Completing the square for a hindered plane rotor

(a) A plane rotor has H = −d²/dθ² + V with V = −cos θ − (1/4) cos 2θ, on 2π-periodic functions and in units of its rotational constant. E₀ is its lowest energy. Bound E₀ from below by factorizing H, and from above by a trial state.
(b) As in (a), with V = −cos θ − cos 2θ.
(c) As in (a), with V = −cos θ − 4 cos 2θ.

Bounds are rounded outwards (lower ones down, upper ones up). Gaps, and the percentages by which bounds miss, come from the rounded numbers as printed.

(a) The ground state has no node, so work among states even in θ. With c = cos θ ∈ [−1, 1], V = −c²/2 − c + 1/4.

For real W(θ), integrating ‖ψ′ + Wψ‖² by parts gives H = A†A + U, with A = d/dθ + W and U = V + W′ − W². As A†A ≥ 0, E₀ ≥ inf U, and a number lies under U if the difference can be written with no negative term.

With W = a sin θ, U = (a² − 1/2)c² + (a − 1)c + 1/4 − a², and inf U is largest near a = 0.798. For W = (4/5) sin θ,
  W′ = 4c/5 and W² = 16/25 − 16c²/25
  U = 7c²/50 − c/5 − 39/100
  U + 323/700 = 7c²/50 − c/5 + 1/14 = (7/50)(c − 5/7)² ≥ 0
so E₀ ≥ −323/700 > −0.4615.

Upper bound. The mean energy of any trial state is at least E₀. Take ψ = 1 + 2c/3, so that ψ′ = −(2/3) sin θ. Averaging over the normalized measure, ⟨cⁿ⁺²⟩/⟨cⁿ⟩ = (n + 1)/(n + 2) and odd moments vanish, so ⟨c²⟩ = 1/2 and ⟨c⁴⟩ = 3/8. Then
  norm = ⟨4c²/9 + 4c/3 + 1⟩ = 2/9 + 1 = 11/9
  kinetic = ⟨−4c²/9 + 4/9⟩ = −2/9 + 4/9 = 2/9
  potential = ⟨−2c⁴/9 − 10c³/9 − 31c²/18 − 2c/3 + 1/4⟩ = −1/12 − 31/36 + 1/4 = −25/36
and E₀ ≤ (2/9 − 25/36)/(11/9) = −17/44 < −0.3863.

A more flexible state does better. Take ψ = 1 + c + 2c²/5, so that ψ′ = (−4c/5 − 1) sin θ. With ⟨c⁶⟩ = 5/16 as well,
  norm = ⟨4c⁴/25 + 4c³/5 + 9c²/5 + 2c + 1⟩ = 3/50 + 9/10 + 1 = 49/25
  kinetic = ⟨−16c⁴/25 − 8c³/5 − 9c²/25 + 8c/5 + 1⟩ = −6/25 − 9/50 + 1 = 29/50
  potential = ⟨−2c⁶/25 − 14c⁵/25 − 83c⁴/50 − 13c³/5 − 41c²/20 − c/2 + 1/4⟩ = −1/40 − 249/400 − 41/40 + 1/4 = −569/400
and E₀ ≤ (29/50 − 569/400)/(49/25) = −337/784 < −0.4298.

So −0.4615 ≤ E₀ ≤ −0.4298, a gap of 3.9% of the zero-point energy (0.818). Numerically (uncertified) E₀ ≈ −0.43159. On the same scale the lower bound misses it by 3.7%, and the upper bounds −0.3863 and −0.4298 by 5.5% and 0.22%. In the numerical state, ⟨A†A⟩ makes up 10% of E₀ + 323/700 and ⟨U + 323/700⟩ the other 90%.

(b) With c = cos θ ∈ [−1, 1], V = −2c² − c + 1.

With W = a sin θ, U = (a² − 2)c² + (a − 1)c + 1 − a², and inf U is largest near a = 1.00. For W = sin θ,
  W′ = c and W² = 1 − c²
  U = −c²
  U + 1 = 1 − c² ≥ 0
so E₀ ≥ −1.

With W = (bc + a) sin θ, U = b²c⁴ + 2abc³ + (a² − b² + 2b − 2)c² + (−2ab + a − 1)c − a² − b + 1, and inf U is largest near a = 1.02 and b = 0.273. For W = (7c/24 + 1) sin θ,
  W′ = 7c²/12 + c − 7/24 and W² = −49c⁴/576 − 7c³/12 − 527c²/576 + 7c/12 + 1
  U = 49c⁴/576 + 7c³/12 − 289c²/576 − 7c/12 − 7/24
  U + 3/4 = (c − 5/6)²[(c + 1)(49c/576 + 553/864) + 53/6912] + (2123/248832 − 229c/31104) ≥ 0
so E₀ ≥ −3/4 = −0.75.

Upper bound. Take ψ = 1 + c, so that ψ′ = −sin θ. Averaging over the normalized measure, ⟨cⁿ⁺²⟩/⟨cⁿ⟩ = (n + 1)/(n + 2) and odd moments vanish, so ⟨c²⟩ = 1/2 and ⟨c⁴⟩ = 3/8. Then
  norm = ⟨c² + 2c + 1⟩ = 1/2 + 1 = 3/2
  kinetic = ⟨−c² + 1⟩ = −1/2 + 1 = 1/2
  potential = ⟨−2c⁴ − 5c³ − 3c² + c + 1⟩ = −3/4 − 3/2 + 1 = −5/4
and E₀ ≤ (1/2 − 5/4)/(3/2) = −1/2 = −0.5.

A more flexible state does better. Take ψ = 1 + 3c/2 + c², so that ψ′ = (−2c − 3/2) sin θ. With ⟨c⁶⟩ = 5/16 as well,
  norm = ⟨c⁴ + 3c³ + 17c²/4 + 3c + 1⟩ = 3/8 + 17/8 + 1 = 7/2
  kinetic = ⟨−4c⁴ − 6c³ + 7c²/4 + 6c + 9/4⟩ = −3/2 + 7/8 + 9/4 = 13/8
  potential = ⟨−2c⁶ − 7c⁵ − 21c⁴/2 − 29c³/4 − 3c²/4 + 2c + 1⟩ = −5/8 − 63/16 − 3/8 + 1 = −63/16
and E₀ ≤ (13/8 − 63/16)/(7/2) = −37/56 < −0.660.

So −0.750 ≤ E₀ ≤ −0.660, a gap of 6.8% of the zero-point energy (1.32). Numerically (uncertified) E₀ ≈ −0.6765. On the same scale the lower bounds −1.000 and −0.750 miss it by 25% and 5.6%, and the upper bounds −0.500 and −0.660 by 13% and 1.3%. In the numerical state, and for the last W, ⟨A†A⟩ makes up 7% of E₀ + 3/4 and ⟨U + 3/4⟩ the other 93%.

(c) With c = cos θ ∈ [−1, 1], V = −8c² − c + 4.

With W = ac sin θ, U = a²c⁴ + (−a² + 2a − 8)c² − c + 4 − a, and inf U is largest near a = 2.38. For W = (5c/2) sin θ,
  W′ = 5c² − 5/2 and W² = 25c²/4 − 25c⁴/4
  U = 25c⁴/4 − 37c²/4 − c + 3/2
  U + 17/6 = 25c⁴/4 − 37c²/4 − c + 13/3 = (25/4)(c² − 4/5)² + (3/4)(c − 2/3)² ≥ 0
so E₀ ≥ −17/6 > −2.84.

With W = (bc + a) sin θ, U = b²c⁴ + 2abc³ + (a² − b² + 2b − 8)c² + (−2ab + a − 1)c − a² − b + 4, and inf U is largest near a = 1.06 and b = 1.46. For W = (3c/2 + 1) sin θ,
  W′ = 3c² + c − 3/2 and W² = −9c⁴/4 − 3c³ + 5c²/4 + 3c + 1
  U = 9c⁴/4 + 3c³ − 25c²/4 − 3c + 3/2
  U + 21/8 = 9c⁴/4 + 3c³ − 25c²/4 − 3c + 33/8 = (c − 11/12)²[(c + 1)(9c/4 + 39/8) + 1/32] + (1/64)(c + 1/4)² + 13/9216 ≥ 0
so E₀ ≥ −21/8 > −2.63.

Upper bound. Take ψ = 1 + 3c, so that ψ′ = −3 sin θ. Averaging over the normalized measure, ⟨cⁿ⁺²⟩/⟨cⁿ⟩ = (n + 1)/(n + 2) and odd moments vanish, so ⟨c²⟩ = 1/2 and ⟨c⁴⟩ = 3/8. Then
  norm = ⟨9c² + 6c + 1⟩ = 9/2 + 1 = 11/2
  kinetic = ⟨−9c² + 9⟩ = −9/2 + 9 = 9/2
  potential = ⟨−72c⁴ − 57c³ + 22c² + 23c + 4⟩ = −27 + 11 + 4 = −12
and E₀ ≤ (9/2 − 12)/(11/2) = −15/11 < −1.36.

A more flexible state does better. Take ψ = 1 + 5c + 6c², so that ψ′ = (−12c − 5) sin θ. With ⟨c⁶⟩ = 5/16 as well,
  norm = ⟨36c⁴ + 60c³ + 37c² + 10c + 1⟩ = 27/2 + 37/2 + 1 = 33
  kinetic = ⟨−144c⁴ − 120c³ + 119c² + 120c + 25⟩ = −54 + 119/2 + 25 = 61/2
  potential = ⟨−288c⁶ − 516c⁵ − 212c⁴ + 123c³ + 130c² + 39c + 4⟩ = −90 − 159/2 + 65 + 4 = −201/2
and E₀ ≤ (61/2 − 201/2)/33 = −70/33 < −2.12.

So −2.63 ≤ E₀ ≤ −2.12, a gap of 19% of the zero-point energy (2.65). Numerically (uncertified) E₀ ≈ −2.350. On the same scale the lower bounds −2.84 and −2.63 miss it by 18% and 11%, and the upper bounds −1.36 and −2.12 by 37% and 8.7%. In the numerical state, and for the last W, ⟨A†A⟩ makes up 22% of E₀ + 21/8 and ⟨U + 21/8⟩ the other 78%.